A particle in a polyomino of 16 squares

· · · A B ·
· · C D E F
G H I J K ·
L M N O P ·

A to P are unit squares. Bound the lowest eigenvalue λ of the continuum −∇² in the lettered region, with ψ = 0 on its walls. Where is the coarse lower bound's slack?

Bounds are rounded outwards (lower ones down, upper ones up). Gaps come from the printed bounds.

Enlarging the region lowers λ, so the enclosing 6×4 box gives λ ≥ π²(1/36 + 1/16) ≥ 0.8910. Rounding it into a disc of the same area 16 also lowers it (Faber–Krahn), so λ ≥ 2.4048²π/16 ≥ 1.135. Along a wall-to-wall chord of length ℓ, the kinetic energy is at least π²/ℓ² per unit probability. Summed over the axis-parallel chords through a point, 1/ℓ² is 1/25 + 1/16 = 41/400 in J, K, O and P; 1/16 + 1/16 = 1/8 in D and E; 1/25 + 1/9 = 34/225 in I and N; 1/16 + 1/9 = 25/144 in C; 1/25 + 1/4 = 29/100 in G, H, L and M; 1/16 + 1/4 = 5/16 in A and B; and no less in F. So λ ≥ 41π²/400 ≥ 1.011.

The inscribed 3×3 rectangle CDEIJKNOP gives λ ≤ 2π²/9 ≤ 2.194. A better trial state mixes the normalized ground states of three rectangles, each extended by zero: u₁ on CDEIJKNOP (3×3, level 2.194), u₂ on GHIJKLMNOP (5×2, level 2.863) and u₃ on ABDEJKOP (2×4, level 3.085). Where they overlap, (∫uᵢuⱼ, ∫∇uᵢ·∇uⱼ) is (0.593, 0.886) for u₁u₂; (0.722, 1.24) for u₁u₃; (0.273, 0.277) for u₂u₃. These are rounded to the safe side, and ψ = 10u₁ + 4u₂ + 3u₃ has ∫ψ² ≥ 222.312 and ∫|∇ψ|² ≤ 444.901, so λ ≤ 2.002.

Hersch's method gives each shared edge its own number p, and adds p∫ψ² over that edge to the energy on one side and −p∫ψ² on the other, which changes nothing in total. Each square then separates into intervals with these Robin coefficients at their ends (∞ at walls), and λ is at least the lowest square's level. The table gives each interval's two coefficients and its ground state, with rounded constants and coordinates measured within the square, and adds up the exact levels, each rounded down.

square | x ends: ground state | y ends: ground state | level ≥
A | (∞, 0.29): sin(1.74x) | (−1.43, ∞): sinh(1.19(1−y)) | 3.014 − 1.407 = 1.607
B | (−0.29, ∞): sin(1.36(1−x)) | (−1.08, ∞): sinh(0.494(1−y)) | 1.851 − 0.244 = 1.607
C | (∞, −0.71): sin(0.906x) | (−0.72, ∞): sin(0.891(1−y)) | 0.821 + 0.794 = 1.615
D | (0.71, 0.42): cos(1.01x − 0.61) | (−0.25, 1.43): sin(0.764(1−y) + 0.49) | 1.016 + 0.583 = 1.599
E | (−0.42, 2.89): sin(0.821(1−x) + 0.28) | (0.12, 1.08): cos(0.965y − 0.12) | 0.674 + 0.931 = 1.605
F | (−2.89, ∞): sinh(2.87(1−x)) | (∞, ∞): sin(πy) | −8.246 + 9.869 = 1.623
G | (∞, −1.22): sinh(0.831x) | (−0.08, ∞): sin(1.52(1−y)) | −0.690 + 2.304 = 1.614
H | (1.22, −1.23): cosh(1.23x + 2.7) | (0.35, ∞): sin(1.77(1−y)) | −1.516 + 3.120 = 1.604
I | (1.23, −0.27): sin(0.687x + 0.51) | (0.54, 0.72): cos(1.06y − 0.47) | 0.471 + 1.132 = 1.603
J | (0.27, 0.57): cos(0.876x − 0.30) | (0.69, 0.25): cos(0.914y − 0.65) | 0.767 + 0.835 = 1.602
K | (−0.57, ∞): sin(1.09(1−x)) | (0.72, −0.12): cos(0.653y − 0.83) | 1.184 + 0.425 = 1.609
L | (∞, −1.32): sinh(1.01x) | (∞, 0.08): sin(1.62y) | −1.024 + 2.624 = 1.600
M | (1.32, −0.63): sinh(0.340x + 0.26) | (∞, −0.35): sin(1.31y) | −0.116 + 1.715 = 1.599
N | (0.63, −0.14): cos(0.587x − 0.82) | (∞, −0.54): sin(1.12y) | 0.344 + 1.259 = 1.603
O | (0.14, 0.71): cos(0.855x − 0.16) | (∞, −0.69): sin(0.935y) | 0.731 + 0.874 = 1.605
P | (−0.71, ∞): sin(0.906(1−x)) | (∞, −0.72): sin(0.891y) | 0.821 + 0.794 = 1.615

Hence λ ≥ 1.599, set by D and M. Subdividing tightens this. Each row below uses the optimal p on its grid for the lower bound, and Rayleigh–Ritz with piecewise biquadratic functions for the upper one. Graded parts grow as 1:3:5:… from both ends.

parts per side | numbers p | functions | lower | upper | gap/upper | time
1 | 22 | 45 | 1.604 | 1.729 | 7.2% | 10 ms
2 equal | 108 | 217 | 1.653 | 1.717 | 3.7% | 40 ms
4 equal | 472 | 945 | 1.682 | 1.712 | 1.8% | 50 ms
8 equal | 1968 | 3937 | 1.697 | 1.710 | 0.76% | 0.2 s
8 graded | 1968 | 3937 | 1.7019 | 1.7087 | 0.40% | 0.2 s
16 graded | 8032 | 16065 | 1.7065 | 1.7085 | 0.12% | 1.2 s

The certificate's 1.599 closes 81% of the gap between Faber–Krahn's 1.135 and the upper bound 1.7085.

With undivided squares, the best p makes all 16 levels equal, and their Lagrange multipliers act as probabilities. On the best trial state the 16 inequalities have a total slack of 1.7085 − 1.604 ≈ 0.10. The shares, uncertified, are:

square | multiplier | trial probability | slack
J | 25.0% | 27.1% | 2.5%
D | 16.5% | 15.5% | 28.2%
I | 16.1% | 15.3% | 31.0%
K | 7.5% | 8.3% | 2.7%
O | 6.7% | 7.8% | 0.2%
E | 8.1% | 7.3% | 15.2%
N | 5.7% | 5.9% | 0.8%
C | 4.5% | 4.1% | 8.8%
H | 2.5% | 2.1% | 4.3%
P | 1.7% | 2.1% | <0.1%
M | 1.9% | 1.6% | 0.3%
A | 1.8% | 1.4% | 3.7%
B | 1.4% | 1.1% | 0.8%
F | 0.2% | 0.1% | 1.4%
the other two together | 0.4% | 0.3% | 0.1%